Covering a molecule with small reduced density matrices: 7 electrons in 6 orbitals of SeO⁺ at 1.51 Å

SeO⁺, with its nuclei 1.51 Å apart along z. We keep 7 electrons in 6 localized ROHF/def2-SVP orbitals of the doublet, and freeze the other 34. Filled in the mean field: 1 = σ(Se–O), 2 = πx(Se–O), 3 = πy(Se–O). Half filled: 4 = πx*(Se–O). Empty: 5 = πy*(Se–O), 6 = σ*(Se–O).

H = Σ h_pq E_pq + ½ Σ (pq|rs)(E_pq E_rs − δ_qr E_ps), where E_pq = a_p†a_q + b_p†b_q, and a and b annihilate up and down electrons. Our bounds are for this finite model, defined by these rounded integrals, with h_pq = h_qp, (pq|rs) = (qp|rs) = (rs|pq) and all others zero. All energies are in millihartree.
h11 = −5047, h22 = −4068, h33 = −3905, h44 = −2951, h55 = −3193, h66 = −3176, h16 = 594, h24 = 509, h35 = 635
(11|11) = 846, (11|22) = 625, (11|33) = 592, (11|44) = 420, (11|55) = 472, (11|66) = 580, (22|22) = 614, (22|33) = 524, (22|44) = 399, (22|55) = 429, (22|66) = 474, (33|33) = 540, (33|44) = 373, (33|55) = 449, (33|66) = 458, (44|44) = 421, (44|55) = 377, (44|66) = 392, (55|55) = 429, (55|66) = 413, (66|66) = 474
(12|12) = 72, (13|13) = 69, (14|14) = 13, (15|15) = 19, (16|16) = 134, (23|23) = 24, (24|24) = 108, (25|25) = 14, (26|26) = 26, (34|34) = 11, (35|35) = 145, (36|36) = 27, (45|45) = 19, (46|46) = 23, (56|56) = 26
(11|16) = −158, (11|24) = −110, (11|35) = −130, (22|16) = −127, (22|24) = −137, (22|35) = −141, (33|16) = −98, (33|24) = −93, (33|35) = −123, (44|16) = −5, (44|24) = 12, (44|35) = 1, (55|16) = −43, (55|24) = −35, (55|35) = −43, (66|16) = −71, (66|24) = −45, (66|35) = −55
(12|14) = −16, (12|26) = −13, (12|46) = 30, (13|15) = −21, (13|36) = −5, (13|56) = 35, (14|26) = 17, (15|36) = 19, (15|56) = −6, (16|24) = 91, (16|35) = 106, (23|25) = −11, (23|34) = −5, (23|45) = 14, (24|35) = 102, (25|34) = 12, (26|46) = 1, (34|45) = 5, (36|56) = 2

We want to raise a lower bound on the energy E of the lowest doublet by treating small clusters of orbitals exactly. Which clusters should they be, and how much does it matter that they agree where they overlap? The variational 2-RDM (two-electron reduced density matrix) lower bound, or bootstrap, is a semidefinite program. Its unknowns are the one- and two-body moments (expectation values), and it minimizes ⟨H⟩ under conditions that the true state meets. The moments that it finds, the minimizer, need not be those of any state. They can be taken real, and averaged over spin rotations and the changes of orbitals' signs that leave H unchanged. For an open shell, averaging over rotations makes the program smaller but the bound weaker. We start with the sum rules ⟨N⟩ = 7, ⟨E_pq N⟩ = 7⟨E_pq⟩ and ⟨S²⟩ = ¾, and with ⟨O†O⟩ ≥ 0 for every O that removes two electrons (the P condition), adds two (Q) or moves one (G). At each step we try several further conditions, and keep the cheapest that gains at least three quarters as much as the best.

For orbital 1, say, α1 = a1†a1, β1 = b1†b1, α1′ = 1 − α1, n1 = E11, m1 = 2 − n1, q1 = n1 − 1, S1 is its spin, and z1, s1 and d1 project on zero, single and double occupation. A configuration lists the number of electrons in each orbital. The upper bound comes from a trial state, here the lowest doublet eigenvector, at −18185.871. Its main configurations, with their weights rounded down, are 222100 91.9%, 220120 3.4%, 211210 2.1%, 121111 0.70%, 212200 0.46%, 221110 0.31%. Numbers are computed in floating point unless they are called proved. Proved bounds are rounded outwards. Unproved energies and gains can be off by 1 in their last digit, as we round them so that they add up. Working uses the printed numbers, an expectation value given without working uses the unrounded moments, and a 0 may be a small number rounded.

Step 1. P, Q and G give −18195.726, which leaves a gap of 9.855. We show a few of the moments, rounded, in units of 10⁻⁴. We mostly pick ones that differ a lot from the trial state's, or that a test below depends on.
moment | meaning | trial state | minimizer
d6 | σ*(Se–O) doubly occupied | 34 | 89
n5 | electrons in πy*(Se–O) | 1074 | 1987
q4 | excess electrons in πx*(Se–O) | 313 | −367
m1n6 | holes in σ(Se–O) times electrons in σ*(Se–O) | 211 | 307
m2n6 | holes in πx(Se–O) times electrons in σ*(Se–O) | 57 | 221
S5·S6 | spin correlation of πy*(Se–O) and σ*(Se–O) | −28 | −75
E42E53 | electrons from πx(Se–O) to πx*(Se–O) and from πy(Se–O) to πy*(Se–O) | −1946 | −2382
Against the trial state, the minimizer changes the terms of H that move no electrons by +14.61. Among the others, it saves most on moving two electrons from πx(Se–O) and πy(Se–O) to πx*(Se–O) and πy*(Se–O) (−9.18), then an electron from πx(Se–O) to πx*(Se–O) (−5.99), then a pair from πx(Se–O) to πx*(Se–O) (−3.64).

Erdahl's T1 condition is ⟨O†O + OO†⟩ ≥ 0 for any sum O of products of three annihilators. The three-body terms cancel. T2 is like T1, but for products of a creator followed by two annihilators. The negative eigenvalues of the whole T1 matrix, over spin orbitals, add up to −2016 in those units, with most weight on products of the orbitals 345 (18%), 244 (8%), 136 (7%) and 236 (7%). Those of T2 add up to −5462, led by 3†34 (7%), 3†24 (5%), 3†35 (4%) and 5†16 (4%).

To find the numbered tests, we scan thousands of simple inequalities at the minimizer, and pick a few that it breaks, favouring short ones with a large estimated gain.

(1) An odd number of electrons in πx(Se–O) and σ*(Se–O) leaves a net spin. With Y = 2 m1 + m2 − n6 − 1 and T = S2 − S6, Y + 2Tz is odd, so its square is at least 1, and averaging over rotations gives 3Y² + 4T² ≥ 3.
⟨Y²⟩ = ⟨1 − m2 + 3 n6 + 8 z1 + 2 z2 + 2 d6 + 4 m1m2 − 4 m1n6 − 2 m2n6⟩ = 10000 − 499 + 3(244) + 8(37) + 2(83) + 2(89) + 4(62) − 4(307) − 2(221) = 9451
⟨T²⟩ = ⟨¾ s2 + ¾ s6 − 2 S2·S6⟩ = ¾(333) + ¾(66) − 2(17) ≈ 265
⟨3Y² + 4T² − 3⟩ = 3(9451) + 4(265) − 30000 = −587, which is impossible. The trial state gives 297.

(2) W = 2 S1·S6 + S5·S6 vanishes unless σ*(Se–O) has an unpaired electron. If only orbital 1 has one too, W ≥ −3/2, and if only 5 has, W ≥ −¾. If both have, W is ¾ in the quartet and −¾ ± ½√3 in the doublets. So, rounding down, W ≥ −(13/8) s6.
⟨(13/8) s6 + 2 S1·S6 + S5·S6⟩ = (13/8)(66) + 2(−55) + (−75) ≈ −78, which is impossible. The trial state gives 14.

We can ask that a few orbitals have a positive reduced density matrix, with only the electron numbers and spins that the other orbitals can complete. Its higher moments are new unknowns, shared with any other condition on those orbitals.
A condition's cost is its number of Lagrange multipliers: one for an equation or inequality, and r(r + 1)/2 for each spin block with r rows, which makes 2034 for P, Q and G. Its least eigenvalue is that of its matrix at the current minimizer, in the moments' units, with a row for each distinct product of operators. Its gain is the rise in the bound when we add it and solve again. A density matrix has a row for each allowed state. Higher moments are chosen to make the least eigenvalue as large as possible, even where kept conditions share them.
We rank the small sets of orbitals by an estimate of their gain, and try the leading ones and a few others.
condition | cost | least eigenvalue | gain
density matrix of {1,2,6} | 104 | −1.5 | 0.515
density matrix of {1,3,4} | 104 | −1.2 | 0.002
density matrix of {1,3,6} | 104 | −1.8 | 0.682
density matrix of {1,5,6} | 104 | −2.3 | 0.854
density matrix of {3,4,5} | 104 | −17 | 1.379
We keep the density matrix of {3,4,5}, and the gap falls to 8.476.

T2′ extends T2 by letting each of its two squares add its own single annihilators, on any of the same orbitals, to O. Braces limit O to some orbitals. Doublet or quartet limits O to that spin. Three-positivity is ⟨O†O⟩ ≥ 0 for every O with terms of degree one and three, with the three-body moments as new unknowns.
How much of that density matrix was needed? Each of these follows from it, and is tried in its place.
condition | cost | least eigenvalue | gain | part of its gain
T1 on {3,4,5} | 37 | −168 | 0.497 | 36%
quartet T2 on {3,4,5} | 45 | 41 | 0.000 | 0%
density matrices of {3,4}, {3,5} and {4,5} | 45 | −9.1 | 0.020 | 1%
T2′ on {3,4,5} | 606 | −173 | 0.172 | 12%
T1 on {3,4,5} plus T2′ on {3,4,5} | 643 | – | 0.497 | 36%
three-positivity on {3,4,5} | 1094 | −104 | 1.225 | 89%

Step 2.
moment | meaning | trial state | minimizer
d6 | σ*(Se–O) doubly occupied | 34 | 103
n5 | electrons in πy*(Se–O) | 1074 | 2335
q4 | excess electrons in πx*(Se–O) | 313 | −788
m3n6 | holes in πy(Se–O) times electrons in σ*(Se–O) | 112 | 357
E42 | an electron from πx(Se–O) to πx*(Se–O) | 508 | 843

(3) An odd number of electrons in σ(Se–O), πy(Se–O) and σ*(Se–O) leaves a net spin. With Y = m1 + m3 − n6 − 1 and T = S1 + S3 + S6, Y + 2Tz is odd, so 3Y² + 4T² ≥ 3.
⟨Y²⟩ = ⟨1 − m1 − m3 + 3 n6 + 2 z1 + 2 z3 + 2 d6 + 2 m1m3 − 2 m1n6 − 2 m3n6⟩ = 10000 − 190 − 1084 + 3(267) + 2(37) + 2(396) + 2(103) + 2(96) − 2(303) − 2(357) = 9471
⟨T²⟩ = ⟨¾ s1 + ¾ s3 + ¾ s6 + 2 S1·S3 + 2 S1·S6 + 2 S3·S6⟩ = ¾(116) + ¾(293) + ¾(60) + 2(−55) + 2(−57) + 2(26) ≈ 180
⟨3Y² + 4T² − 3⟩ = 3(9471) + 4(180) − 30000 = −867, which is impossible. The trial state gives 120.

(4) The spin of σ(Se–O) can couple to σ*(Se–O) only while that holds one electron, and S1·S6 is −¾ in a singlet and ¼ in a triplet. So S1·S6 ≥ −¾ s6.
⟨¾ s6 + S1·S6⟩ = ¾(60) + (−57) = −12, which is impossible. The trial state gives 14.2.

An independent density matrix keeps its higher moments to itself, which matters only if it has two or more orbitals in common with another.
condition | cost | least eigenvalue | gain if independent | gain
density matrix of {1,6} | 15 | −2.0 | – | 0.105
density matrix of {1,2,6} | 104 | −1.4 | – | 0.465
density matrix of {1,3,6} | 104 | −2.4 | – | 0.753
density matrix of {1,5,6} | 104 | −2.3 | – | 0.721
density matrix of {2,4,5} | 104 | −5.8 | 0.525 | 0.871
We keep the density matrix of {2,4,5}, and the gap falls to 7.605.

Step 3.
moment | meaning | trial state | minimizer
d6 | σ*(Se–O) doubly occupied | 34 | 92
n5 | electrons in πy*(Se–O) | 1074 | 2099
q4 | excess electrons in πx*(Se–O) | 313 | −564
S5·S6 | spin correlation of πy*(Se–O) and σ*(Se–O) | −28 | −64
E42 | an electron from πx(Se–O) to πx*(Se–O) | 508 | 791

The negative eigenvalues of T1 add up to −980, led by 236 (17%), 126 (15%), 136 (12%) and 344 (7%). Those of T2 add up to −3133, led by 5†16 (6%), 6†56 (5%), 6†16 (5%) and 2†25 (5%).

(5) W = 3 S5·S6 + 2 S1·S6 vanishes unless σ*(Se–O) has an unpaired electron. If only orbital 5 has one too, W ≥ −9/4, and if only 1 has, W ≥ −3/2. If both have, W is 5/4 in the quartet and −5/4 ± ½√7 in the doublets. So, rounding down, W ≥ −(21/8) s6.
⟨(21/8) s6 + 3 S5·S6 + 2 S1·S6⟩ = (21/8)(66) + 3(−64) + 2(−61) ≈ −141, which is impossible. The trial state gives 67.

condition | cost | least eigenvalue | gain if independent | gain
density matrix of {1,2,6} | 104 | −1.5 | – | 0.625
density matrix of {1,3,6} | 104 | −1.3 | – | 0.487
density matrix of {1,4,6} | 104 | −2.0 | – | 0.314
density matrix of {1,5,6} | 104 | −2.1 | – | 0.672
density matrix of {4,5,6} | 104 | −1.0 | 0.091 | 0.091
The last addition has raised the gain of the density matrix of {1,2,6} from 0.465 to 0.625. We keep the density matrix of {1,5,6}, and the gap falls to 6.933.

Step 4.
moment | meaning | trial state | minimizer
n5 | electrons in πy*(Se–O) | 1074 | 2013
q4 | excess electrons in πx*(Se–O) | 313 | −549
m1n6 | holes in σ(Se–O) times electrons in σ*(Se–O) | 211 | 270
m2n6 | holes in πx(Se–O) times electrons in σ*(Se–O) | 57 | 310
E42 | an electron from πx(Se–O) to πx*(Se–O) | 508 | 811
Against the trial state, the minimizer changes the terms of H that move no electrons by +13.13. Among the others, it saves most on moving an electron from πx(Se–O) to πx*(Se–O) (−7.03), then two electrons from πx(Se–O) and πy(Se–O) to πx*(Se–O) and πy*(Se–O) (−6.09), then a pair from πx(Se–O) to πx*(Se–O) (−4.97).

(6) This tests the spins and occupations of σ(Se–O), πx(Se–O) and σ*(Se–O) with the T1 operators u = a1b2a6 and v = b1a2a6, writing (u,v) for ⟨u†v + vu†⟩.
(u,u) = ⟨α1β2α6 + α1′β2′α6′⟩ = ⟨½ n6 + ¼ m1m2 − ¼ m1n6 − ¼ m2n6 − ⅓ S1·S2 + ⅓ S1·S6 − ⅓ S2·S6⟩ = ½(283) + ¼(63) − ¼(270) − ¼(310) − ⅓(−37) + ⅓(−63) − ⅓(39) ≈ −9.4, which is already impossible
(v,v) = ⟨β1α2α6 + β1′α2′α6′⟩ = ⟨½ n6 + ¼ m1m2 − ¼ m1n6 − ¼ m2n6 − ⅓ S1·S2 − ⅓ S1·S6 + ⅓ S2·S6⟩ = ½(283) + ¼(63) − ¼(270) − ¼(310) − ⅓(−37) − ⅓(−63) + ⅓(39) ≈ 59
(u,v) = ⟨−a1†b2†b1a2⟩ = ⟨⅔ S1·S2⟩ = ⅔(−37) ≈ −24.7
For O = 3u + v, (O,O) = 9(−9.4) + 59 + 6(−24.7) ≈ −174, which is impossible. The trial state gives 111.

condition | cost | least eigenvalue | gain if independent | gain
density matrix of {1,2,6} | 104 | −2.2 | 0.405 | 0.407
density matrix of {1,3,6} | 104 | −0.33 | 0.098 | 0.099
density matrix of {1,4,6} | 104 | −1.5 | 0.126 | 0.126
density matrix of {2,3,4} | 104 | −0.75 | 0.083 | 0.189
density matrix of {2,4,6} | 104 | −3.0 | 0.340 | 0.360
We keep the density matrix of {1,2,6}, and the gap falls to 6.526.

In one more step we solve with 7 conditions, but the one that we would keep narrows the gap by only 4%. We stop without it.

These four additions cost 416. Leaving out each addition in turn would lose 1.604, 1.017, 0.454 and 0.407. For comparison, P, Q and G would leave 5.533 with the density matrices of all triples at a cost of 2080, or 6.598 with all of T1 at a cost of 2695, or 0.767 with all of T2′ at a cost of 30201.

For the member of the multiplet with Sz = S, which S₊ annihilates, instead of the average over rotations, P, Q and G alone would cost 5772 and leave an energy gap of 4.021.

For the conditions that we kept, the Lagrange multipliers write H as a constant plus terms with nonnegative expectation values (a sum-of-squares certificate, too long to print). Rounding them and the trial state, checking in exact arithmetic and rounding the result outwards proves −18192.397 ≤ E ≤ −18185.870.
Evaluating the certificate in the trial state shows where the remaining gap is, rounded so as to add up: 0.377 in P, 2.059 in Q, 2.983 in G, 0.230 in the density matrix of {3,4,5}, 0.436 in the density matrix of {2,4,5}, 0.166 in the density matrix of {1,5,6} and 0.275 in the density matrix of {1,2,6}.